Raising a lower bound a few operators at a time: 8 electrons in 5 orbitals of nitrosamine, with one electron removed

Nitrosamine (H₂N₂O, SMILES NN=O, with its heavy atoms numbered from the left). It lies in the xy plane. Bond lengths in Å: N1–N2 1.31; N2–O 1.22. We keep 8 electrons in 5 localized RHF/6-31G* orbitals, and freeze the other 16. Filled in the mean field: 1 = sp(O), 2 = πz(N2–O), 3 = pz(N1), 4 = p(O). Empty: 5 = πz*(N1–N2–O).

Let a_p and b_p remove an up and a down electron from orbital p, and E_pq = a_p†a_q + b_p†b_q. Then H = Σ h_pq E_pq + ½ Σ (pq|rs) (E_pq E_rs − δ_qr E_ps) is defined by these rounded integrals, with h_pq = h_qp and (pq|rs) = (qp|rs) = (rs|pq). Any others are set to zero. That can drop small repulsion integrals, apart from their mean field, which we add to h. With that and the rounding, this H is only a model of the active space. Energies are in millihartree.
h11 = −4747, h22 = −4042, h33 = −2682, h44 = −4326, h55 = −3196, h14 = −21, h23 = 42, h25 = −579, h35 = 290
(11|11) = 865, (11|22) = 603, (11|33) = 238, (11|44) = 732, (11|55) = 454, (22|22) = 610, (22|33) = 297, (22|44) = 601, (22|55) = 521, (33|33) = 595, (33|44) = 265, (33|55) = 394, (44|44) = 773, (44|55) = 466, (55|55) = 573
(12|12) = 78, (13|13) = 4, (14|14) = 123, (15|15) = 46, (23|23) = 16, (24|24) = 28, (25|25) = 151, (34|34) = 2, (35|35) = 75, (45|45) = 12
(11|23) = −45, (11|25) = 190, (11|35) = −71, (22|23) = −11, (22|25) = 82, (22|35) = −82, (33|14) = 12, (33|23) = 6, (33|25) = −61, (33|35) = 92, (44|14) = −3, (44|23) = −33, (44|25) = 150, (44|35) = −68, (55|23) = 24, (55|25) = −46, (55|35) = −68
(12|13) = −16, (12|15) = 58, (13|15) = −13, (14|35) = 4, (23|25) = −45, (23|35) = −13, (24|34) = −4, (24|45) = 17, (25|35) = 4, (34|45) = −3

Here we take one electron away, and keep the same orbitals and geometry.

E₀ is the lowest energy of this finite-basis H for N↑ = 4 up and N↓ = 3 down electrons. Write u_p = a_p†a_p and d_p = b_p†b_p for the occupations. ⟨H⟩ is linear in the moments, the expectation values of normal-ordered products, which make up the reduced density matrices (RDMs). As H is real, we can take the state to be real, so that a product and its adjoint have the same moment. Minimizing ⟨H⟩ over all values of the moments that meet a chosen set of necessary conditions is a semidefinite program, and gives a lower bound (the variational 2-RDM method, or bootstrap).

The N-representability conditions that we impose are:
- Sum rules: ⟨(N↑ − 4)X⟩ = ⟨(N↓ − 3)X⟩ = 0, where X is 1, a_p†a_q or b_p†b_q.
- Box bounds: a product of occupations has a moment between 0 and 1, and any other moment is within ±0.5.
- ⟨A†A⟩ ≥ 0 for each single operator A that is a product of one or two creators or annihilators.
- The square O†O has ⟨O†O⟩ ≥ 0 for every real combination O of the operators in a chosen basis, so that their moment matrix ⟨A†B⟩ is positive semidefinite. It has a block for each way of changing N↑ and N↓: a†a (with b†b and 1), a†b, b†a, aa, ba, bb, a†a†, a†b†, b†b†, a, b, a† and b†. Complete blocks give the P (pair), Q (hole pair) and G (particle–hole) conditions.

This H is small enough to diagonalize, so we do that first. To make a trial state, we take the main kets of the exact lowest state, and optimize and round their amplitudes. This trial state, which we don't normalize, gives an upper bound. In its kets, pq creates the singlet pair a_p†b_q† + a_q†b_p†, pp creates a_p†b_p†, and a lone p creates a_p†.
ψ = 200|11 22 44 3⟩ − 157|11 33 44 2⟩ − 40|11 33 44 5⟩ − 40|11 44 55 3⟩ + 31|11 22 44 5⟩ + 29|11 35 44 2⟩ + 19|11 44 55 2⟩ − 7|11 25 44 3⟩ − 6|22 33 44 5⟩ − 5|22 44 55 3⟩ + 3|33 44 55 2⟩
Its energy is U ≈ −17941.469, and its correlation energy, counted from the determinant of its most occupied natural orbitals, is 63. The orbitals hold 2.00, 1.53, 1.35, 2.00 and 0.12 electrons. By the gap we mean U minus the lower bound, and by a gain or loss a rise or fall of the lower bound. We also solve with complete blocks beforehand, and use that bound and E₀ to judge our progress and decide when to stop.

We start with the operators that act only within orbitals {1, 3}, {2, 5} or {4}:
Complete blocks: a, b, a†, b†
Block a†a: 1, u1, a1†a3, u2, a2†a5, a3†a1, u3, u4, a5†a2, u5, d1, b1†b3, d2, b2†b5, b3†b1, d3, d4, b5†b2, d5
Block a†b: a1†b1, a1†b3, a2†b2, a2†b5, a3†b1, a3†b3, a4†b4, a5†b2, a5†b5
Block b†a: b1†a1, b1†a3, b2†a2, b2†a5, b3†a1, b3†a3, b4†a4, b5†a2, b5†a5
Block aa: a3a1, a5a2
Block ba: b1a1, b3a1, b2a2, b5a2, b1a3, b3a3, b4a4, b2a5, b5a5
Block bb: b3b1, b5b2
Block a†a†: a1†a3†, a2†a5†
Block a†b†: a1†b1†, a1†b3†, a2†b2†, a2†b5†, a3†b1†, a3†b3†, a4†b4†, a5†b2†, a5†b5†
Block b†b†: b1†b3†, b2†b5†
The bound is then −19114.

At each step we look for single operators or small groups that would rule out the current minimizer, and shortlist them, mainly by cheap estimates that use ψ. We try each candidate by solving again, and keep the one that raises the bound most per operator. Those that we show or work through are picked afterwards: the winner, and a sample that favours large gains and violations. Choices are made before rounding, and ties or very near ties are broken arbitrarily. Gains, losses and computed bounds follow from the rounded gaps, so a very small gain or loss shows as zero. Moments, matrix entries, weights and other diagnostics are each rounded from unrounded values, so they can disagree in the last digits, or show as zero when small. Numbers are computed in floating point unless they are called proved. Proved bounds are rounded outwards, and the windows between them come from the printed numbers, as do percentages. By the minimizer we mean the optimal moments, taken near their analytic centre if they aren't unique.

In tables, O combines the new operators, and perhaps some already in the basis, so that its square has a negative average at the minimizer.

Steps 1 to 12, showing only what we keep:
step | gap | add | O | ⟨O†O⟩ | in ψ | gain
1 | 1173 | b3†b5 | b3†b5 + 0.8 u3 − 0.7 d1 | −1.4 | 0.04 | 274
2 | 899 | a2†a3 | a2†a3 − 0.8 a2†a5 − 0.6 b2†b5 | −1.5 | 0.10 | 246
3 | 653 | a5†b3† | a3†b3† + 0.9 a5†b3† | −1.3 | 0.31 | 207
4 | 446 | a5†b3 | a5†b3 + 0.9 a1†b1 + 0.8 a4†b4 | −1.4 | 0.35 | 113
5 | 333 | b2†b3 | b2†b3 − 0.7 u1 + 0.7 u3 | −1.3 | 0.41 | 79
6 | 253.8 | a3†b2 | a1†b1 + a3†b2 | −1.0 | 0.01 | 42.0
7 | 211.8 | b1†b4 | b1†b4 + 0.7 u3 − 0.7 u4 | −1.3 | 0.02 | 31.3
8 | 180.5 | a1†a4 | a1†a4 + 0.7 u3 − 0.7 d4 | −1.3 | 0.02 | 31.5
9 | 149.0 | a1†a2 | a1†a2 − b1†b3 | −1.0 | <0.01 | 30.2
10 | 118.8 | a3†b2† | a3†b2† − a4†b4† | −1.0 | 0.02 | 28.9
11 | 89.9 | b1†b5 | a1†a3 − b1†b5 | −1.0 | <0.01 | 26.0
12 | 63.9 | a5†a3 | a1†a4 + b1†b4 + 0.8 a5†a3 | −1.0 | 0.59 | 20.5

The dual solution is a certificate: it writes ⟨H⟩ as the bound plus nonnegative terms, such as weighted squares. A term's slack is its value in ψ, so the slacks add up to the gap and show where the bound, or ψ, falls short. In a tight certificate, an operator's square can therefore have a large weight only if the operator nearly annihilates ψ. A certificate's split into squares isn't unique, so squares that we quote in different places can come from different splits.

Step 13. The gap is 43.4. We try 30 candidates, and show 8.
(a) The minimizer has ⟨a3†b5†b4a4⟩ = 0.5 (0.00 in ψ; coefficient −6 in ⟨H⟩, counting every term with this moment), ⟨u3⟩ = 0.94, ⟨u4⟩ = 0.99, ⟨d4⟩ = 0.91, ⟨d5⟩ = 0.08, ⟨u3d5⟩ = 0.06 and ⟨u4d4⟩ = 0.90. For O = a3†b5† − a4†b4†,
⟨O†O⟩ = [1 − ⟨u3⟩ − ⟨d5⟩ + ⟨u3d5⟩] + [1 − ⟨u4⟩ − ⟨d4⟩ + ⟨u4d4⟩] − 2⟨a3†b5†b4a4⟩ = 0.04 + 0.00 − 1.00 = −0.96, against 0.03 in ψ.
Adding a3†b5† would constrain ⟨a3†b5†b4a4⟩, whose box-bound term has slack 3.0. It gains 9.9.
(b) The minimizer has ⟨b1†b3†b5b4⟩ = −0.5 (0.00 in ψ; coefficient 8 in ⟨H⟩), ⟨d3⟩ = 0.41, ⟨d1d4⟩ = 0.91 and ⟨d3d5⟩ = 0.00. For O = b1†b4 + 0.7 b5†b3,
⟨O†O⟩ = [⟨d4⟩ − ⟨d1d4⟩] + 0.49[⟨d3⟩ − ⟨d3d5⟩] + 1.4⟨b1†b3†b5b4⟩ = 0.00 + 0.20 − 0.70 = −0.50, against 0.19 in ψ.
Adding b5†b3 would constrain ⟨a1†b3†b5a4⟩ and ⟨b1†b3†b5b4⟩, whose box-bound terms have slack 4.0 + 4.0 = 8.0. It gains 11.7.
(c) The minimizer has ⟨a3†b4†b1a5⟩ = −0.5 (0.00 in ψ; coefficient 8 in ⟨H⟩), ⟨d1⟩ = 1.00, ⟨u3d1⟩ = 0.94 and ⟨u5d4⟩ = 0.12. For O = a3†b1 − 0.5 a5†b4,
⟨O†O⟩ = [⟨d1⟩ − ⟨u3d1⟩] + 0.25[⟨d4⟩ − ⟨u5d4⟩] + ⟨a3†b4†b1a5⟩ = 0.06 + 0.20 − 0.50 = −0.24, against 0.26 in ψ.
Adding a5†b4 would constrain ⟨a3†b4†b1a5⟩, whose box-bound term has slack 4.0. It gains 2.3.
Gains from other candidates: a3†a5 → 11.3; a4†a1 → 8.0; b4†b1 → 6.9; a4†b5† → 4.0; b4†b5† → 3.9.
We keep b5†b3, which moves an electron from pz(N1) to πz*(N1–N2–O). The operator b5†b3 − 0.8 b5†b2 takes an electron from the combination of orbitals φ3 − 0.8φ2 (where φ_p is orbital p), which holds only 0.04 down electrons. So its square averages to only 0.071 in ψ, against 0.38 for b5†b3 alone.

Step 14. The gap is 31.7. We try 30 candidates, and show 9.
Terms with most slack, taking at most one from each block: 8.0(0.5 − ⟨a1†a5†a4a3⟩) has 4.0; 8.0(0.5 − ⟨a2†b4†b3a4⟩) has 4.0.
(a) The minimizer has ⟨a3†b4†b1a5⟩ = −0.5 (0.00 in ψ; coefficient 8 in ⟨H⟩), ⟨u5⟩ = 0.13, ⟨d4⟩ = 0.88, ⟨u3u5⟩ = 0.07 and ⟨d1d4⟩ = 0.87. For O = a3†a5 + b1†b4,
⟨O†O⟩ = [⟨u5⟩ − ⟨u3u5⟩] + [⟨d4⟩ − ⟨d1d4⟩] + 2⟨a3†b4†b1a5⟩ = 0.06 + 0.01 − 1.00 = −0.93, against 0.031 in ψ.
Adding a3†a5 would constrain ⟨a1†a5†a4a3⟩ and ⟨a3†b4†b1a5⟩, whose box-bound terms have slack 4.0 + 4.0 = 8.0. It gains 11.0.
(b) The minimizer has ⟨a3†b4†b5a4⟩ = 0.5 (0.00 in ψ; coefficient −6 in ⟨H⟩), ⟨d5⟩ = 0.07, ⟨u3d5⟩ = 0.06 and ⟨u4d4⟩ = 0.87. For O = a3†b5 + a4†b4,
⟨O†O⟩ = [⟨d5⟩ − ⟨u3d5⟩] + [⟨d4⟩ − ⟨u4d4⟩] − 2⟨a3†b4†b5a4⟩ = 0.01 + 0.01 − 1.00 = −0.98, against 0.01 in ψ.
Adding a3†b5 would constrain ⟨a3†b4†b5a4⟩, whose box-bound term has slack 3.0. It gains 4.6.
(c) The minimizer has ⟨u3⟩ = 0.95, ⟨u3d1⟩ = 0.94 and ⟨u5d4⟩ = 0.11. For O = b1†a3 − b4†a5,
⟨O†O⟩ = [⟨u3⟩ − ⟨u3d1⟩] + [⟨u5⟩ − ⟨u5d4⟩] + 2⟨a3†b4†b1a5⟩ = 0.01 + 0.02 − 1.00 = −0.97, against less than 0.01 in ψ.
Adding b4†a5 would constrain ⟨a3†b4†b1a5⟩, whose box-bound term has slack 4.0. It gains 3.9.
Gains from other candidates: a2†b3 → 7.4; a5†b4 → 2.4; b3†a2 → 3.3; b5a3 → 2.9; a2†b3† → 7.4; a2†b4† and a4†b3† → 4.1.
We keep a3†a5, which moves an electron from πz*(N1–N2–O) to pz(N1).

Step 15. The gap is 20.71. We try 30 candidates, and show 8.
Terms with most slack: 8.0(0.5 − ⟨a2†b4†b3a4⟩) has 4.0; 8.0(0.5 − ⟨a2†b3†b4a4⟩) has 4.0; 6.0(0.5 − ⟨a3†b5†b4a4⟩) has 3.0.
(a) The minimizer has ⟨d3a1†a4⟩ = −0.023 (0.000 in ψ; coefficient 24 in ⟨H⟩), ⟨u1d3⟩ = 0.416 (0.38 in ψ), ⟨u4d3⟩ = 0.416 (0.38 in ψ) and ⟨d3⟩ = 0.417. For O = a1†b3 − a4†b3,
⟨O†O⟩ = [⟨d3⟩ − ⟨u1d3⟩] + [⟨d3⟩ − ⟨u4d3⟩] + 2⟨d3a1†a4⟩ = 0.001 + 0.001 − 0.046 = −0.044, against 0.0006 in ψ.
Adding a4†b3 gains 0.12.
(b) The minimizer has ⟨a2†b3†b4a4⟩ = 0.5 (0.00 in ψ; coefficient −8 in ⟨H⟩), ⟨u2⟩ = 0.94, ⟨u4⟩ = 0.99, ⟨d4⟩ = 0.91, ⟨u2d3⟩ = 0.41 and ⟨u4d4⟩ = 0.91. For O = a2†b3† − a4†b4†,
⟨O†O⟩ = [1 − ⟨u2⟩ − ⟨d3⟩ + ⟨u2d3⟩] + [1 − ⟨u4⟩ − ⟨d4⟩ + ⟨u4d4⟩] − 2⟨a2†b3†b4a4⟩ = 0.05 + 0.01 − 1.00 = −0.94, against 0.02 in ψ.
Adding a2†b3† would constrain ⟨a2†b3†b4a4⟩, whose box-bound term has slack 4.0. It gains 7.44.
(c) The minimizer has ⟨a2†b4†b3a4⟩ = 0.5 (0.00 in ψ; coefficient −8 in ⟨H⟩). For O = a2†b3 + a4†b4,
⟨O†O⟩ = [⟨d3⟩ − ⟨u2d3⟩] + [⟨d4⟩ − ⟨u4d4⟩] − 2⟨a2†b4†b3a4⟩ = 0.01 + 0.00 − 1.00 = −0.99, against 0.02 in ψ.
Adding a2†b3 would constrain ⟨a2†b4†b3a4⟩, whose box-bound term has slack 4.0. It gains 6.13.
Gains from other candidates: a2†a4 and b4†b3 → 3.42; a4†a2 and b4†b3 → 3.82; a3†b5 → 3.87; b3†a2 → 3.38; a4†b3† → 0.09.
We keep a2†b3†, which puts a pair into πz(N2–O) and pz(N1). The new certificate has a2†b3† in the square of a2†b2† − 0.72 a3†b3† + 0.58 a2†b3† + 0.47 a3†b2† + …, with weight 83.

Step 16. The gap is 13.27. We try 30 candidates, and show 9.
Terms with most slack: 8.0(0.5 − ⟨a2†b4†b3a4⟩) has 4.0; 6.0(0.5 − ⟨a3†b5†b4a4⟩) has 3.0.
(a) The minimizer has ⟨a3†b4†b5a4⟩ = 0.5 (0.00 in ψ; coefficient −6 in ⟨H⟩), ⟨d4⟩ = 0.93, ⟨d5⟩ = 0.05, ⟨u3d5⟩ = 0.04 and ⟨u4d4⟩ = 0.92. For O = a3†b5 + a4†b4,
⟨O†O⟩ = [⟨d5⟩ − ⟨u3d5⟩] + [⟨d4⟩ − ⟨u4d4⟩] − 2⟨a3†b4†b5a4⟩ = 0.01 + 0.01 − 1.00 = −0.98, against 0.01 in ψ.
Adding a3†b5 would constrain ⟨a3†b4†b5a4⟩, whose box-bound term has slack 3.0. It gains 3.92.
(b) The minimizer has ⟨a3†b5†b4a4⟩ = 0.5 (0.00 in ψ; coefficient −6 in ⟨H⟩). For A = a3†b5† and B = a4†b4†,
⟨A†A⟩ = 1 − ⟨u3⟩ − ⟨d5⟩ + ⟨u3d5⟩ = 0.03
⟨A†B⟩ = ⟨a3†b5†b4a4⟩ = 0.5, ⟨B†B⟩ = 1 − ⟨u4⟩ − ⟨d4⟩ + ⟨u4d4⟩ = 0.00
So O = A − B has ⟨O†O⟩ = −1.0, against 0.03 in ψ.
Adding a3†b5† would constrain ⟨a3†b5†b4a4⟩, whose box-bound term has slack 3.0. It gains 4.67.
(c) The minimizer has ⟨a2†b4†b3a4⟩ = 0.5 (0.00 in ψ; coefficient −8 in ⟨H⟩), ⟨u2⟩ = 0.95, ⟨u4⟩ = 1.00 and ⟨u2d3⟩ = 0.40. For O = b4†a4 + 0.6 b3†a2,
⟨O†O⟩ = [⟨u4⟩ − ⟨u4d4⟩] + 0.36[⟨u2⟩ − ⟨u2d3⟩] − 1.2⟨a2†b4†b3a4⟩ = 0.08 + 0.20 − 0.60 = −0.32, against 0.21 in ψ.
Adding b3†a2 would constrain ⟨a2†b4†b3a4⟩, whose box-bound term has slack 4.0. It gains 3.55.
Gains from other candidates: a4†a1 → 0.11; a4†a3 and b4†b5 → 3.00; a2†b3 → 4.49; b5†a3 → 2.16; b5a3 → 2.69; a3†b4† and a4†b5† → 2.96.
We keep a3†b5†, which puts a pair into pz(N1) and πz*(N1–N2–O). The new certificate has a3†b5† in the square of a3†b3† + 0.84 a3†b5† − 0.64 a2†b2† − 0.36 a3†b2† + …, with weight 124, and its cross terms with a3†b5† supply −76 of the coefficient −122 of ⟨u3b2†b5⟩ in ⟨H⟩.

Step 17. The gap is 8.60. We try 30 candidates, and show 11.
(a) The minimizer has ⟨a2†b4†b3a4⟩ = 0.5 (0.00 in ψ; coefficient −8 in ⟨H⟩), ⟨d3⟩ = 0.39, ⟨d4⟩ = 0.98, ⟨u2d3⟩ = 0.37 and ⟨u4d4⟩ = 0.98. For O = a2†b3 + a4†b4,
⟨O†O⟩ = [⟨d3⟩ − ⟨u2d3⟩] + [⟨d4⟩ − ⟨u4d4⟩] − 2⟨a2†b4†b3a4⟩ = 0.02 + 0.00 − 1.00 = −0.98, against 0.02 in ψ.
Adding a2†b3 would constrain ⟨a2†b4†b3a4⟩, whose box-bound term has slack 4.0. It gains 4.09.
(b) The minimizer has ⟨u2⟩ = 0.95, ⟨u4⟩ = 1.00, ⟨u2d4⟩ = 0.93 and ⟨u4d3⟩ = 0.39. For O = a2†b4† − a4†b3†,
⟨O†O⟩ = [1 − ⟨u2⟩ − ⟨d4⟩ + ⟨u2d4⟩] + [1 − ⟨u4⟩ − ⟨d3⟩ + ⟨u4d3⟩] − 2⟨a2†b4†b3a4⟩ = 0.00 + 0.00 − 1.00 = −1.00, against 0 in ψ.
Adding a2†b4† and a4†b3† would constrain ⟨a2†b4†b3a4⟩, whose box-bound term has slack 4.0. They gain 4.03, and separately they gain 0.00 and 0.04.
(c) The minimizer has ⟨a3†b1†b4a5⟩ = −0.013 (0.000 in ψ; coefficient 8 in ⟨H⟩). For A = a3†a5, B = b4†b1, C = d3 and D = d2,
⟨A†A⟩ = ⟨u5⟩ − ⟨u3u5⟩ = 0.0324
⟨A†B⟩ = ⟨a3†b1†b4a5⟩ = −0.0128, ⟨B†B⟩ = ⟨d1⟩ − ⟨d1d4⟩ = 0.0205
⟨A†C⟩ = ⟨d3a3†a5⟩ = −0.0669, ⟨B†C⟩ = ⟨d3b1†b4⟩ = −0.0057, ⟨C†C⟩ = ⟨d3⟩ = 0.392
⟨A†D⟩ = ⟨d2a3†a5⟩ = 0.0785, ⟨B†D⟩ = ⟨d2b1†b4⟩ = 0.0125, ⟨C†D⟩ = ⟨d2d3⟩ = 0.021, ⟨D†D⟩ = ⟨d2⟩ = 0.583
So O = A + 0.7B + 0.2C − 0.16D has ⟨O†O⟩ = −0.0025, against 0.0069 in ψ.
Adding b4†b1 gains 0.06.
Gains from other candidates: a4†a1 → 0.11; a4†a2 and b4†b3 → 3.96; a3†b5 → 3.10; b3†a2 → 3.83; b5†a3 → 2.65; b4a3 and b5a4 → 1.71; a3†b4† and a4†b5† → 2.99; a4†b3† → 0.04.
We keep a2†b3, which moves an electron from pz(N1) to πz(N2–O) and flips its spin. To see why a2†b3 and a5†b3 go together, note that a2†b3|11 33 44 5⟩ = −a5†b3|11 33 44 2⟩. These kets have amplitudes −40 and −157 in ψ, so they cancel in a2†b3 + 0.25 a5†b3. Its square averages to 0.00001 in ψ, against 0.022 for a2†b3 alone. The new certificate has a2†b3 in the square of a2†b3 + 0.75 a3†b2 + 0.55 a2†b2 + 0.36 a5†b3 + …, with weight 41, and its cross terms with a2†b3 supply 45 of the coefficient 84 of ⟨b2†b3⟩ in ⟨H⟩.

Step 18. The gap is 4.51. We try 29 candidates, and show 6.
add | O | ⟨O†O⟩ | in ψ | gain
a4†a1 | a4†a1 + 0.8 a3†a5 + 0.3 d3 − 0.1 d4 | −0.017 | 0.0050 | 0.11
a4†a3, b4†b5 | a4†a3 − b4†b5 | −1.0 | 0 | 3.02
a3†b5 | a3†b5 + a4†b4 | −1.0 | 0.01 | 3.06
a4†b3 | a4†b3 − 0.9 a1†b3 | −0.021 | 0.0005 | 0.04
b5†a3 | b4†a4 + 0.4 b5†a3 | −0.23 | 0.15 | 2.67
a3†b4†, a4†b5† | a3†b4† − a4†b5† | −1.0 | 0 | 3.00
We keep a3†b5, which moves an electron from πz*(N1–N2–O) to pz(N1) and flips its spin. Since a3†b5 takes an electron from the nearly empty πz*(N1–N2–O), it nearly annihilates ψ, and its square averages to only 0.0051 there. The new certificate has a3†b5 in the square of a2†b5 + 0.83 a3†b5 + 0.67 a5†b5 − 0.4 a3†b3 + …, with weight 41.

If a square averages to −v at the minimizer, forcing it up to zero should raise the bound by about kv²/2, where k is its stiffness. A new operator often gains more than that, since it allows other squares too. One extra solve gives the stiffness of every square: 1/k = gᵀ(∇²Φ)⁻¹g, where g is the gradient of that average with respect to the independent moments, and Φ = −μ Σ log det is the interior-point solver's barrier, summed over the blocks and scalar inequalities, at the central path's point with μ = gap/200. These estimates can be a poor guide, so we leave them out at steps where box bounds account for much of the gap, and out of a step's table, or its set of worked examples, if that has an estimate far above the gap.

Step 19. The gap is 1.448. We try 30 candidates, and show 7.
add | lowest eigenvector of the enlarged matrix | eigenvalue −v | eigenvector's square in ψ | k | kv²/2 | gain
b3†a5 | 0.6 b4†a4 − 0.6 b2†a5 − 0.5 b3†a5 + 0.2 b3†a3 + … | −0.0082 | 0.0035 | 3100 | 0.10 | 0.232
b3a5 | 0.9 b5a5 + 0.3 b3a5 − 0.2 b2a5 − 0.2 b5a2 + … | −0.00066 | 0.00020 | 150000 | 0.033 | 0.098
a1†b2†, a4†b5† | 0.7 a4†b5† + 0.6 a1†b2† + 0.4 a1†b3† − 0.04 a3†b1† | −0.012 | <0.0001 | 20 | 0.001 | 0.064
a4†b2†, a5†b4† | 0.7 a4†b2† + 0.5 a5†b4† + 0.4 a3†b1† − 0.4 a1†b3† | −0.016 | <0.0001 | 0.15 | <0.001 | 0.263
a4†b3† | 0.7 a1†b3† + 0.7 a4†b3† + … | −0.012 | 0.0002 | 400 | 0.029 | 0.040
a5†b1† | 0.7 a5†b1† + 0.7 a1†b3† − 0.2 a3†b1† | −0.0012 | 0.00015 | 15000 | 0.011 | 0.028
b3†b4† | 0.7 b1†b3† − 0.7 b3†b4† | −0.010 | 0.0002 | 580 | 0.029 | 0.027
We keep b3†a5, which moves an electron from πz*(N1–N2–O) to pz(N1) and flips its spin.

Step 20. The gap is 1.216. We try 30 candidates, and show 8.
add | eigenvector | −v | in ψ | k | kv²/2 | gain
a4†a1 | 0.7 a4†a1 + 0.4 a3†a5 + 0.3 b3†b5 + 0.3 b2†b5 + … | −0.018 | 0.0001 | 1.4 | <0.001 | 0.118
b4†b1 | 0.6 b4†b1 + 0.5 a3†a5 + 0.4 b3†b5 + 0.3 b2†b5 + … | −0.014 | 0.0001 | 1.9 | <0.001 | 0.055
b1†a5, b4†a3 | 0.8 b1†a5 − 0.5 b4†a3 − 0.1 b1†a3 + 0.03 b3†a1 | −0.0065 | 0.00044 | 41 | 0.001 | 0.002
b1†a5, b4†a3, b5†a1 | 0.8 b1†a5 − 0.5 b4†a3 − 0.1 b1†a3 + 0.03 b3†a1 + … | −0.0072 | 0.00008 | 22 | 0.001 | 0.002
b3a5 | 0.9 b5a5 + 0.3 b3a5 − 0.2 b2a5 − 0.2 b5a2 + … | −0.00039 | 0.00014 | 240000 | 0.018 | 0.057
b3b2 | b5b2 + 0.2 b3b2 | −0.00092 | 0.00016 | 39000 | 0.017 | 0.023
a2†b1† | 0.7 a2†b1† − 0.7 a3†b1† + 0.2 a1†b3† | −0.00071 | 0.000018 | 15000 | 0.004 | 0.012
b3†b4† | 0.7 b1†b3† − 0.7 b3†b4† | −0.010 | 0.0002 | 600 | 0.030 | 0.028
We keep a4†a1, which moves an electron from sp(O) to p(O). Since a4†a1 puts an electron into the nearly full p(O), it nearly annihilates ψ, and its square averages to about 0 there. The new certificate has a4†a1 in the square of a4†a1 − 0.45 b1†b4 + 0.33 a1†a4 + 0.14 d3 + …, with weight 49.

Step 21. The gap is 1.098. We try 29 candidates, and show 10.
Slack in each block or other part of the certificate, leaving out any that rounds to zero: single operators 0.02, a†a 0.63, a†b 0.02, b†a 0.13, ba 0.09, a†b† 0.21.
Terms with most slack: the square of b1†b4 + 0.54 a1†a4 + 0.1 a2†a5 − 0.09 d5 + … with weight 142 has 0.45; the square of a1†b1† + 0.59 a4†b4† + 0.09 a2†b2† + 0.06 a5†b2† + … with weight 664 has 0.20; the square of b1†a1 − 0.32 b2†a5 + 0.26 b4†a4 − 0.22 b3†a5 + … with weight 135 has 0.13.
(a) The minimizer has ⟨d3b1†b4⟩ = −0.011 (0.000 in ψ; coefficient 24 in ⟨H⟩) and ⟨d3⟩ = 0.388 (0.380 in ψ). For A = b1†b3† and B = b3†b4†,
⟨A†A⟩ = 1 − ⟨d1⟩ − ⟨d3⟩ + ⟨d1d3⟩ = 0
⟨A†B⟩ = ⟨b1†b4⟩ − ⟨d3b1†b4⟩ = 0.011, ⟨B†B⟩ = 1 − ⟨d3⟩ − ⟨d4⟩ + ⟨d3d4⟩ = 0
So O = A − B has ⟨O†O⟩ = −0.022, against 0.0004 in ψ.
Adding b3†b4† would give the enlarged matrix the lowest eigenvalue −0.011, whose eigenvector's square has stiffness 1500, which suggests a gain of 0.091. It gains 0.114.
(b) The minimizer has ⟨a3†b1†b4a5⟩ = −0.016 (0.000 in ψ; coefficient 8 in ⟨H⟩). For A = a3†a5, B = b4†b1, C = d2 and D = d3,
⟨A†A⟩ = ⟨u5⟩ − ⟨u3u5⟩ = 0.031
⟨A†B⟩ = ⟨a3†b1†b4a5⟩ = −0.0161, ⟨B†B⟩ = ⟨d1⟩ − ⟨d1d4⟩ = 0.012
⟨A†C⟩ = ⟨d2a3†a5⟩ = 0.083, ⟨B†C⟩ = ⟨d2b1†b4⟩ = 0.008, ⟨C†C⟩ = ⟨d2⟩ = 0.58
⟨A†D⟩ = ⟨d3a3†a5⟩ = −0.065, ⟨B†D⟩ = ⟨d3b1†b4⟩ = −0.011, ⟨C†D⟩ = ⟨d2d3⟩ = 0.01, ⟨D†D⟩ = ⟨d3⟩ = 0.39
So O = A + 0.9B − 0.2C + 0.2D has ⟨O†O⟩ = −0.016, against 0.0082 in ψ.
Adding b4†b1 would give eigenvalue −0.020 and stiffness 2.6, so we expect 0.001. It gains 0.163.
Gains from other candidates: b3†b2 → 0.148; b4†b3 → 0.076; b4†a5 → 0.049; b3b2 → 0.024; a2†a4† → 0.008; a4†a5† → 0.069; a4†b3† → 0.085; b1†b2†, b2†b4† and b4†b5† → 0.146.
We keep b4†b1, which moves an electron from sp(O) to p(O).

Step 22. The gap is 0.935. We try 30 candidates, and show 8.
add | eigenvector | −v | in ψ | k | kv²/2 | gain
a4†a5, b1†b2, b4†b2 | 0.6 b1†b2 + 0.6 b4†b2 + 0.4 b1†b3 + 0.4 a4†a5 + … | −0.012 | 0.0004 | 0.11 | <0.001 | 0.219
b3†b2 | 0.5 b1†b4 − 0.5 b3†b2 − 0.3 d2 + 0.3 b4†b1 + … | −0.022 | 0.0016 | 1000 | 0.24 | 0.275
b1†a5, b4†a2, b4†a5 | 0.7 b1†a3 + 0.5 b4†a5 − 0.4 b4†a2 + 0.4 b1†a5 + … | −0.0071 | 0.00054 | 310 | 0.008 | 0.083
b4†a2, b4†a5 | 0.8 b1†a3 + 0.5 b4†a5 − 0.4 b4†a2 + … | −0.0059 | 0.00057 | 1100 | 0.019 | 0.051
b3b2 | b5b2 + 0.2 b3b2 | −0.00087 | 0.00017 | 46000 | 0.017 | 0.021
a4†a5† | 0.7 a1†a3† − 0.7 a4†a5† | −0.0027 | 0 | 9900 | 0.036 | 0.044
a2†b1† | 0.7 a2†b1† − 0.7 a3†b1† + 0.1 a1†b3† | −0.0013 | 0.00001 | 20000 | 0.017 | 0.024
b3†b4† | 0.7 b1†b3† − 0.7 b3†b4† | −0.013 | 0.0002 | 1300 | 0.11 | 0.104
We keep b3†b2, which moves an electron from πz(N2–O) to pz(N1). The operator b3†b2 − 1.3 d3 takes an electron from the combination of orbitals φ2 − 1.3φ3, which holds only 0.04 down electrons. So its square averages to only 0.12 in ψ, against 0.57 for b3†b2 alone.

Step 23. The gap is 0.660. We try 31 candidates, and show 7.
Slack by part: single operators 0.01, a†a 0.24, a†b 0.02, b†a 0.12, ba 0.09, a†b† 0.18.
Terms with most slack: the square of a4†b4† + 0.91 a1†b1† + 0.1 a2†b2† + 0.07 a5†b2† + … with weight 351 has 0.15; the square of d3 − a2†a5 − 0.96 b2†b5 − 1.19 + … with weight 87 has 0.13.
add | eigenvector | −v | in ψ | k | kv²/2 | gain
a3†a2 | 0.5 b1†b4 + 0.4 a3†a2 + 0.3 u3 + 0.3 d5 + … | −0.0010 | 0.00068 | 5000 | 0.003 | 0.086
b4†b5 | 0.7 b4†b5 + 0.6 b1†b5 + 0.3 b1†b3 + … | −0.0031 | 0.00008 | 40 | <0.001 | 0.018
b5†a3 | 0.6 b2†a5 − 0.6 b4†a4 + 0.5 b3†a5 − 0.04 b5†a3 + … | −0.0012 | 0.0027 | 27000 | 0.019 | 0.038
a3†a4† | 0.7 a1†a3† − 0.7 a3†a4† | −0.0021 | 0 | 5800 | 0.013 | 0.016
a2†b1† | 0.7 a2†b1† − 0.7 a3†b1† + 0.08 a1†b3† | −0.0010 | <0.00001 | 15000 | 0.008 | 0.008
a3†b4† | 0.8 a3†b1† + 0.7 a3†b4† + … | −0.0033 | <0.00001 | 84 | <0.001 | 0.027
b2†b4† | 0.7 b2†b4† − 0.7 b1†b3† | −0.0041 | 0.00017 | 2400 | 0.020 | 0.020
We keep a3†a2, which moves an electron from πz(N2–O) to pz(N1).

Step 24. The gap is 0.574. We try 29 candidates, and show 10.
add | eigenvector | −v | in ψ | k | kv²/2 | gain
b4†b5 | 0.8 b4†b5 + 0.6 b1†b5 + 0.3 b1†b3 + … | −0.0028 | 0.00008 | 12 | <0.001 | 0.016
b5†a3 | 0.6 b4†a4 − 0.6 b2†a5 − 0.4 b3†a5 + 0.03 b5†a3 + … | −0.00080 | 0.0024 | 25000 | 0.008 | 0.033
b3b2, b5b3 | 0.8 b5b2 + 0.5 b5b3 + 0.3 b3b2 | −0.00019 | 0.00018 | 95000 | 0.002 | 0.004
a1†a5† | 0.7 a1†a3† − 0.7 a1†a5† | −0.00012 | 0 | 89000 | 0.001 | 0.002
a3†a4† | 0.7 a1†a3† − 0.7 a3†a4† | −0.0020 | 0 | 9000 | 0.018 | 0.023
a1†b2† | 0.8 a1†b2† − 0.6 a1†b3† − 0.1 a3†b1† | −0.00031 | 0.00039 | 35000 | 0.002 | 0.006
a3†b4† | 0.7 a3†b1† + 0.7 a3†b4† + … | −0.0036 | <0.00001 | 30 | <0.001 | 0.033
a5†b1† | 0.8 a5†b1† − 0.6 a3†b1† − 0.2 a1†b3† | −0.00035 | 0.000015 | 100000 | 0.006 | 0.013
b1†b2†, b3†b4† | 0.7 b3†b4† − 0.7 b1†b2† − 0.03 b1†b3† | −0.0046 | 0.00005 | 2100 | 0.022 | 0.026
b2†b4† | 0.7 b2†b4† − 0.7 b1†b3† | −0.0042 | 0.00017 | 2500 | 0.022 | 0.022
We keep b5†a3, which moves an electron from pz(N1) to πz*(N1–N2–O) and flips its spin.

Step 25. The gap is 0.541. We try 29 candidates, and show 9.
add | eigenvector | −v | in ψ | k | kv²/2 | gain
a5†a1 | 0.8 b1†b5 − 0.7 b1†b3 − 0.05 a3†a1 + 0.03 a5†a1 + … | −0.00012 | 0.00022 | 48000 | <0.001 | 0.001
a4†b2 | 0.7 a4†b2 − 0.7 a1†b3 + 0.04 a3†b1 | −0.0014 | 0.00024 | 6.2 | <0.001 | 0.005
b4†a3 | 0.9 b1†a3 − 0.4 b4†a3 + … | −0.00052 | 0.00079 | 2300 | <0.001 | 0.002
b3b2, b5b3 | 0.8 b5b2 + 0.5 b5b3 + 0.3 b3b2 | −0.00016 | 0.00018 | 100000 | 0.001 | 0.004
a3†a4† | 0.7 a1†a3† − 0.7 a3†a4† | −0.0020 | 0 | 9600 | 0.019 | 0.024
a3†b4† | 0.7 a3†b1† + 0.7 a3†b4† + … | −0.0036 | <0.00001 | 36 | <0.001 | 0.034
a4†b2† | 0.7 a4†b2† + 0.7 a1†b3† − 0.03 a3†b1† | −0.0021 | 0.00017 | 11 | <0.001 | 0.011
b2†b4† | 0.7 b2†b4† − 0.7 b1†b3† | −0.0042 | 0.00017 | 2600 | 0.023 | 0.024
b3†b4† | 0.9 b3†b4† − 0.5 b1†b3† | −0.00017 | 0.000075 | 12000 | <0.001 | 0.001
We keep a3†b4†, which puts a pair into pz(N1) and p(O). The new certificate has a3†b4† in the square of a3†b1† + 0.21 a3†b4†, with weight 40, and its cross terms with a3†b4† supply 17 of the coefficient 24 of ⟨u3b1†b4⟩ in ⟨H⟩.

Step 26. The gap is 0.507. We try 31 candidates, and show 9.
(a) The minimizer has ⟨a4†b2†b4a5⟩ = −0.005 (0.000 in ψ; coefficient 34 in ⟨H⟩) and ⟨d2⟩ = 0.579 (0.575 in ψ). For A = a4†b2† and B = a5†b4†,
⟨A†A⟩ = 1 − ⟨u4⟩ − ⟨d2⟩ + ⟨u4d2⟩ = 0
⟨A†B⟩ = ⟨a4†b2†b4a5⟩ = −0.0054, ⟨B†B⟩ = 1 − ⟨u5⟩ − ⟨d4⟩ + ⟨u5d4⟩ = 0.006
So O = A + 0.6B has ⟨O†O⟩ = −0.0043, against 0 in ψ.
Adding a4†b2† and a5†b4† would give eigenvalue −0.0048 and stiffness 0.15, so we expect less than 0.001. They gain 0.135, and separately they gain 0.047 and 0.001.
(b) The minimizer has ⟨d5b1†b4⟩ = 0.0036 (0.000 in ψ; coefficient 0 in ⟨H⟩), ⟨d5⟩ = 0.0462, ⟨d1d5⟩ = 0.045 and ⟨d4d5⟩ = 0.0462. For O = b4†b5 + 0.9 b1†b5,
⟨O†O⟩ = [⟨d5⟩ − ⟨d4d5⟩] + 0.81[⟨d5⟩ − ⟨d1d5⟩] − 1.8⟨d5b1†b4⟩ = 0.0000 + 0.0010 − 0.0065 = −0.0055, against 0.00039 in ψ.
Adding b4†b5 would give eigenvalue −0.0032 and stiffness 5.9, so we expect less than 0.001. It gains 0.030.
(c) The minimizer has ⟨d3⟩ = 0.384 (0.380 in ψ) and ⟨d3d4⟩ = 0.3764 (0.3799 in ψ). For A = b3†b4† and B = b1†b3†,
⟨A†A⟩ = 1 − ⟨d3⟩ − ⟨d4⟩ + ⟨d3d4⟩ = 0
⟨A†B⟩ = ⟨b1†b4⟩ − ⟨d3b1†b4⟩ = 0.0016, ⟨B†B⟩ = 1 − ⟨d1⟩ − ⟨d3⟩ + ⟨d1d3⟩ = 0.0004
So O = A − 0.9B has ⟨O†O⟩ = −0.0026, against 0.00028 in ψ.
Adding b3†b4† would give eigenvalue −0.0014 and stiffness 11000, so we expect 0.011. It gains 0.016.
Gains from other candidates: a4†a3 → 0.012; a5†a1 → 0.001; a1†a2† → 0.002; a3†a4† → 0.030; a4†b2† → 0.047; a4†b5† → 0.002.
We keep a4†b2† and a5†b4†. The new certificate has a4†b2† in the square of a4†b2† − 0.3 a3†b4† + 0.22 a5†b4† + 0.08 a1†b3†, with weight 72, and its cross terms with a4†b2† supply 31 of the coefficient 34 of ⟨a4†b2†b4a5⟩ in ⟨H⟩.

With 27 operators added, the bound is −17941.841 and the gap is 0.372. We stop here, because little is left to gain in this way.

To judge what completing one block would gain, we can add up kv²/2 over the negative eigenvectors that it would have at the last minimizer:
block | lowest eigenvalue | Σ kv²/2 | gain
a†a | −0.0035 | <0.001 | 0.139
a†b | −0.0026 | <0.001 | 0.184
b†a | −0.0026 | <0.001 | 0.017
aa | 0.022 | 0 | 0.000
ba | −0.000067 | 0.002 | 0.008
bb | −0.00010 | 0.001 | 0.002
a†a† | −0.0022 | 0.040 | 0.035
a†b† | −0.0037 | <0.001 | 0.177
b†b† | −0.0027 | 0.023 | 0.047
Completing every block, which gives all of P, Q and G, would leave a gap of 0.123. Adding the T1 and T2 conditions as well, ⟨O†O + OO†⟩ ≥ 0 for every cubic O, would leave 0.123.

The sum-of-squares certificate for the conditions that we chose, rounded to rational numbers and verified in exact arithmetic, proves E₀ ≥ −17941.841. These are some of its main squares:
weight | operator | slack
350 | a3†b3† + 0.28 a3†b5† + 0.23 a5†b3† + 0.09 a5†b2† + … | 0.0001
273 | b5a5 − 0.36 b2a5 + 0.19 b3a3 − 0.17 b5a2 + … | 0.078
186 | u3 − 0.88 b2†b5 + 0.83 d3 − 1.44 + … | 0.034
51 | a2†b2† + 0.92 a2†b3† − 0.72 a5†b3† − 0.71 a5†b2† + … | 0.0004
22 | b2†b5 + 0.9 u1 + 0.78 a2†a5 − 0.8 + … | 0.029
20 | b2†b3 + 0.62 d3 − 0.42 d2 + 0.33 a2†a5 + … | 0.003
The operator a5†b3† + 1.3 a5†b2† puts an electron into the combination of orbitals φ3 + 1.3φ2, which already holds 0.91 down electrons. So its square averages to only 0.049 in ψ, against 0.58 for a5†b3† alone.

With the trial state, we have proved −17941.841 ≤ E₀ ≤ −17941.468, a window of 0.373, or 0.59% of ψ's correlation energy. Our earlier diagonalization gave E₀ ≈ −17941.592, so the lower bound is off by 0.249 and the upper by 0.124.